An expectation value from energy bounds for a Coulomb-plus-linear potential in three dimensions

(a) A particle in three dimensions has H = −∇² + V with V = 4r − 4/r (ħ²/2m = 1). E₀ is its lowest energy. Enclose ⟨1/r⟩₀, the average in the eigenstate of energy E₀.
(b) As in (a), with V = 4r − 6/r.
(c) As in (a), with V = 4r − 16/r.

Bounds are rounded outwards (lower ones down, upper ones up). Gaps and percentages come from the rounded numbers as printed.

(a) The ground state has no node, so work among radial states. Here ∇²ψ = ψ″ + 2ψ′/r, with weight r².

If H + λO ≥ e, then E₀ + λ⟨O⟩₀ ≥ e. With an upper bound on E₀, each sign of λ bounds ⟨O⟩₀ from one side. Here O = 1/r. Take ψ = (1 + 5r/3)φ with φ = e^(−10r/3), so that ψ′/φ = −50r/9 − 5/3. Averaging over the normalized φ², ⟨rⁿ⁺¹⟩/⟨rⁿ⟩ = 3(n + 3)/20, so ⟨1/r⟩ = 10/3, ⟨r⟩ = 9/20, ⟨r²⟩ = 27/100 and ⟨r³⟩ = 81/400. Then
  norm = ⟨25r²/9 + 10r/3 + 1⟩ = 3/4 + 3/2 + 1 = 13/4
  kinetic = ⟨2500r²/81 + 500r/27 + 25/9⟩ = 25/3 + 25/3 + 25/9 = 175/9
  potential = ⟨100r³/9 + 40r²/3 − 64r/9 − 40/3 − 4/r⟩ = 9/4 + 18/5 − 16/5 − 40/3 − 40/3 = −1441/60
and E₀ ≤ (175/9 − 1441/60)/(13/4) = −823/585 < −1.406. That decimal is used below.

For real W(r), integrating ‖ψ′ + Wψ‖² by parts gives H = A†A + U, with A = d/dr + W and U = V + div W − W², where div W = W′ + 2W/r (it is enough to treat ψ that vanish near r = 0). As A†A ≥ 0, H ≥ inf U, and a number lies under U if the difference can be written with no negative term.

With λ = 2, V becomes 4r − 2/r. For W = 2,
  div W = 4/r and W² = 4
  U = 4r − 4 + 2/r
  r(U − 8/5) = 4r² − 28r/5 + 2 = 4(r − 7/10)² + 1/25 ≥ 0
so H + 2O ≥ 8/5 = 1.6. Hence ⟨O⟩₀ ≥ (8/5 + 1.406)/2 = 1503/1000 > 1.50.

With λ = −2, V becomes 4r − 6/r. For W = 13/4,
  div W = 13/(2r) and W² = 169/16
  U = 4r − 169/16 + 1/(2r)
  r(U + 31/4) = 4r² − 45r/16 + 1/2 = 4(r − 45/128)² + 23/4096 ≥ 0
so H − 2O ≥ −31/4 = −7.75. Hence ⟨O⟩₀ ≤ (−31/4 + 1.406)/(−2) = 793/250 < 3.18.

So 1.50 ≤ ⟨1/r⟩₀ ≤ 3.18, a gap of 72% of the observable's standard deviation (2.32). Numerically (uncertified) ⟨1/r⟩₀ ≈ 2.455. On the same scale the lower bound misses it by 41%, and the upper by 31%.

(b) Take ψ = (1 + r)φ with φ = e^(−4r), so that ψ′/φ = −4r − 3. Averaging over the normalized φ², ⟨rⁿ⁺¹⟩/⟨rⁿ⟩ = (n + 3)/8, so ⟨1/r⟩ = 4, ⟨r⟩ = 3/8, ⟨r²⟩ = 3/16 and ⟨r³⟩ = 15/128. Then
  norm = ⟨r² + 2r + 1⟩ = 3/16 + 3/4 + 1 = 31/16
  kinetic = ⟨16r² + 24r + 9⟩ = 3 + 9 + 9 = 21
  potential = ⟨4r³ + 8r² − 2r − 12 − 6/r⟩ = 15/32 + 3/2 − 3/4 − 12 − 24 = −1113/32
and E₀ ≤ (21 − 1113/32)/(31/16) = −441/62 < −7.11.

With λ = 1, V becomes 4r − 5/r. For W = 8/3,
  div W = 16/(3r) and W² = 64/9
  U = 4r − 64/9 + 1/(3r)
  r(U + 29/6) = 4r² − 41r/18 + 1/3 = 4(r − 41/144)² + 47/5184 ≥ 0
so H + O ≥ −29/6 > −4.84. Hence ⟨O⟩₀ ≥ (−29/6 + 441/62) = 212/93 > 2.27.

With λ = −1, V becomes 4r − 7/r. For W = 11/3,
  div W = 22/(3r) and W² = 121/9
  U = 4r − 121/9 + 1/(3r)
  r(U + 67/6) = 4r² − 41r/18 + 1/3 = 4(r − 41/144)² + 47/5184 ≥ 0
so H − O ≥ −67/6 > −11.17. Hence ⟨O⟩₀ ≤ (−67/6 + 441/62)/(−1) = 377/93 < 4.06.

So 2.27 ≤ ⟨1/r⟩₀ ≤ 4.06, a gap of 56% of the observable's standard deviation (3.18). Numerically (uncertified) ⟨1/r⟩₀ ≈ 3.268. On the same scale the lower bound misses it by 31%, and the upper by 25%.

(c) Take ψ = (1 + r)φ with φ = e^(−9r), so that ψ′/φ = −9r − 8. Averaging over the normalized φ², ⟨rⁿ⁺¹⟩/⟨rⁿ⟩ = (n + 3)/18, so ⟨1/r⟩ = 9, ⟨r⟩ = 1/6, ⟨r²⟩ = 1/27 and ⟨r³⟩ = 5/486. Then
  norm = ⟨r² + 2r + 1⟩ = 1/27 + 1/3 + 1 = 37/27
  kinetic = ⟨81r² + 144r + 64⟩ = 3 + 24 + 64 = 91
  potential = ⟨4r³ + 8r² − 12r − 32 − 16/r⟩ = 10/243 + 8/27 − 2 − 32 − 144 = −43172/243
and E₀ ≤ (91 − 43172/243)/(37/27) = −21059/333 < −63.24. That decimal is used below.

With λ = 1, V becomes 4r − 15/r. For W = 188/25,
  div W = 376/(25r) and W² = 35344/625
  U = 4r − 35344/625 + 1/(25r)
  r(U + 1394/25) = 4r² − 494r/625 + 1/25 = 4(r − 1/10)² + 6r/625 ≥ 0
so H + O ≥ −1394/25 = −55.76. Hence ⟨O⟩₀ ≥ (−1394/25 + 63.24) = 187/25 = 7.48.

With λ = −1, V becomes 4r − 17/r. For W = 213/25,
  div W = 426/(25r) and W² = 45369/625
  U = 4r − 45369/625 + 1/(25r)
  r(U + 359/5) = 4r² − 494r/625 + 1/25 = 4(r − 1/10)² + 6r/625 ≥ 0
so H − O ≥ −359/5 = −71.8. Hence ⟨O⟩₀ ≤ (−359/5 + 63.24)/(−1) = 214/25 = 8.56.

So 7.48 ≤ ⟨1/r⟩₀ ≤ 8.56, a gap of 13% of the observable's standard deviation (8.03). Numerically (uncertified) ⟨1/r⟩₀ ≈ 8.046. On the same scale the lower bound misses it by 7.0%, and the upper by 6.4%.